Choosing moments to bound the energy of a seven-site cluster with 13 bonds in the Hubbard model

The seven sites have one orbital each, and the 13 bonds are 1–2–…–7, 1–4, 1–7, 2–4, 2–7, 3–7, 4–6 and 5–7. The Hamiltonian is H = −t Σ hᵢⱼ + U Σ nᵢ↑nᵢ↓, where hᵢⱼ = Σσ (c†ᵢσ cⱼσ + h.c.) hops along a bond. Here t = 1 and U = 4, so energies are in units of t.

E₀ is the lowest energy of this finite lattice model with four electrons. Which of eight families of constraints raise a lower bound on it most?

Bounds are rounded outwards (lower ones down, upper ones up). Unless stated otherwise, gaps and percentages come from the printed numbers.

The one-electron levels are −3.842, −1.164, 0 (twice), 1, 1.345 and 2.661, so four free electrons close a shell below a gap of 1.164, at a total of −10.01. With the interaction, the best determinant found, which breaks spin symmetry with |n↑ − n↓| up to 0.35, gives E₀ ≤ −7.5839, and a Lanczos vector of spin 0 over 441 determinants gives E₀ ≤ −8.3310. Their difference, 0.7471, serves as the correlation energy.

A ground state makes the matrix ⟨A†B⟩ positive semidefinite for A, B in any list of operators, and has ⟨A†(Σnᵢ − 4)⟩ = 0, so the least ⟨H⟩ under these conditions is a lower bound. The first list has 1, cᵢσ, nᵢ, nᵢ↑nᵢ↓, cᵢ↑cᵢ↓, the spins Sᵢ and their adjoints. Averaging over spin rotations and the eight permutations of the sites that preserve H leaves 68 unknown moments, and the bound is −10.0111, which up to rounding is no better than dropping the interaction. No state has the optimal moments found. They make site 5 empty, single and double with probabilities p₀ = 0.189, p₁ = 0.811 and p₂ = 0.000, for which Cauchy–Schwarz limits √(⟨h₄₅⟩² + ⟨h₅₆⟩² + ⟨h₅₇⟩²) to √(8p₁)(√p₀ + √p₂) = 1.11, yet they have √(0.666² + 1.623² + 0.666²) = 1.88.

At site 1 the equations of motion are
  [c₁↑, H] = −c₂↑ − c₄↑ − c₇↑ + 4n₁↓c₁↑,
  [n₁↓c₁↑, H] = 4n₁↓c₁↑ − (n₁↓c₂↑ − S⁻₁c₂↓ + c†₂↓c₁↑c₁↓) − (n₁↓c₄↑ − S⁻₁c₄↓ + c†₄↓c₁↑c₁↓) − (n₁↓c₇↑ − S⁻₁c₇↓ + c†₇↓c₁↑c₁↓).
They suggest some of these eight candidates, each taken together with adjoints, spin-rotated images and i ↔ j:
- Hubbard operators: nᵢ↓cᵢ↑ on the 7 sites
- bond hops: c†ᵢσ cⱼσ′ on the 13 bonds
- spin-dressed electrons: Sᶻᵢcⱼ↑ + S⁻ᵢcⱼ↓ on the 13 bonds
- pair-dressed holes: c†ⱼ↓cᵢ↑cᵢ↓ on the 13 bonds
- electron triples: cᵢ↑cᵢ↓cⱼ↑ on the 13 bonds
- spin-dressed Hubbard operators: Sᶻᵢ(nⱼ↓ − ½)cⱼ↑ + S⁻ᵢ(nⱼ↑ − ½)cⱼ↓ on the 13 bonds
- distant spin dressings: Sᶻᵢcₖ↑ + S⁻ᵢcₖ↓ on the 8 pairs i, k two bonds apart
- two-site density matrices: ρ ⪰ 0 on the 13 bonds

Each round tries every candidate left. The table gives the share of the remaining gap that it closes, and the best is kept. A row ends when its family is kept. We stop after six rounds. Figures for sets whose bounds aren't printed use unrounded values.

candidate | round 1 | round 2 | round 3 | round 4 | round 5 | round 6
Hubbard operators | 77%
bond hops | 62% | 11% | 21% | 12% | 1% | 23%
spin-dressed electrons | 0% | 75%
pair-dressed holes | 62% | 15% | 33% | 29% | 18%
electron triples | 0% | 0% | 2% | 1% | 0% | 46%
spin-dressed Hubbard operators | 0% | 29% | 55% | 61%
distant spin dressings | 0% | 67% | 70%
two-site density matrices | 50% | 22% | 28% | 25% | 5% | 42%

round | added | moments | largest block | seconds for the kept set | E₀ ≥ | gap/correlation energy
1 | Hubbard operators | 92 | 8 | 0.06 | −8.7174 | 52%
2 | spin-dressed electrons | 213 | 17 | 0.1 | −8.4263 | 13%
3 | distant spin dressings | 311 | 23 | 0.2 | −8.3599 | 3.9%
4 | spin-dressed Hubbard operators | 531 | 32 | 0.3 | −8.3423 | 1.5%
5 | pair-dressed holes | 787 | 41 | 1.0 | −8.3403 | 1.2%
6 | electron triples | 807 | 41 | 0.8 | −8.3360 | 0.67%

The spin-dressed electrons work together with the Hubbard operators: they raise the bound by under 0.001 in round 1, but by 0.2911 in round 2. Once the Hubbard operators are in, the gain from bond hops falls from 1.048 to 0.043. Leaving one family out of the final set multiplies its gap by 10 (Hubbard operators), 8.6 (spin-dressed electrons), 4.1 (distant spin dressings), 1.82 (spin-dressed Hubbard operators), 2.3 (pair-dressed holes) and 1.86 (electron triples).

Here are some uncertified moments of the optima found, beside the symmetry-averaged trial state's. Spin correlations are left out where the energy needn't fix them yet.

moment | round 1 | round 2 | round 6 | trial state
⟨n₁⟩ | 0.528 | 0.478 | 0.475 | 0.474
⟨n₂⟩ | 0.578 | 0.616 | 0.623 | 0.624
⟨n₄⟩ | 0.538 | 0.456 | 0.432 | 0.431
⟨n₅⟩ | 0.645 | 0.758 | 0.781 | 0.783
⟨n₁↑n₁↓⟩ | 0.014 | 0.017 | 0.018 | 0.019
⟨n₂↑n₂↓⟩ | 0.029 | 0.046 | 0.051 | 0.052
⟨n₄↑n₄↓⟩ | 0.021 | 0.022 | 0.023 | 0.023
⟨n₅↑n₅↓⟩ | 0.022 | 0.057 | 0.064 | 0.064
⟨h₁₂⟩ | 0.951 | 1.003 | 1.015 | 1.016
⟨h₁₄⟩ | 0.584 | 0.551 | 0.541 | 0.541
⟨h₂₄⟩ | 0.632 | 0.584 | 0.585 | 0.585
⟨h₄₅⟩ | 0.635 | 0.674 | 0.671 | 0.671
⟨h₅₆⟩ | 1.250 | 1.304 | 1.332 | 1.335
⟨S₁·S₂⟩ | – | −0.132 | −0.136 | −0.136
⟨S₁·S₄⟩ | – | −0.036 | −0.029 | −0.030
⟨S₂·S₄⟩ | – | −0.043 | −0.038 | −0.038
⟨S₄·S₅⟩ | – | −0.055 | −0.050 | −0.050

The mean occupations per one-electron orbital, each rounded on its own, are:

level | round 1 | round 2 | round 6 | trial state
−3.842 | 1.975 | 1.947 | 1.937 | 1.935
−1.164 | 1.498 | 1.777 | 1.831 | 1.837
0.000 | 0.247 | 0.063 | 0.036 | 0.033
1.000 | 0.020 | 0.106 | 0.115 | 0.116
1.345 | 0.012 | 0.038 | 0.037 | 0.037
2.661 | 0.001 | 0.007 | 0.010 | 0.009

With the multipliers checked in interval arithmetic, the families kept give −8.3360 ≤ E₀ ≤ −8.3310. For other values of U, here is the bracket with the first list and Hubbard operators, and the share of it that one more family closes.

U | −8 | −2 | 1 | 2 | 8 | 16
E₀ ≤ | −19.456 | −11.560 | −9.442 | −8.987 | −7.596 | −6.980
E₀ ≥ | −20.183 | −11.721 | −9.481 | −9.124 | −8.345 | −7.979
bond hops | 0% | <0.1% | 8% | 10% | 14% | 18%
spin-dressed electrons | 10% | 45% | 68% | 72% | 77% | 74%
pair-dressed holes | 17% | 17% | 18% | 18% | 14% | 13%
electron triples | 0% | 0% | 0% | 0% | 0% | 0%
spin-dressed Hubbard operators | 9% | 9% | 13% | 20% | 39% | 49%
distant spin dressings | 25% | 50% | 65% | 67% | 64% | 54%
two-site density matrices | 6% | 4% | 16% | 19% | 22% | 23%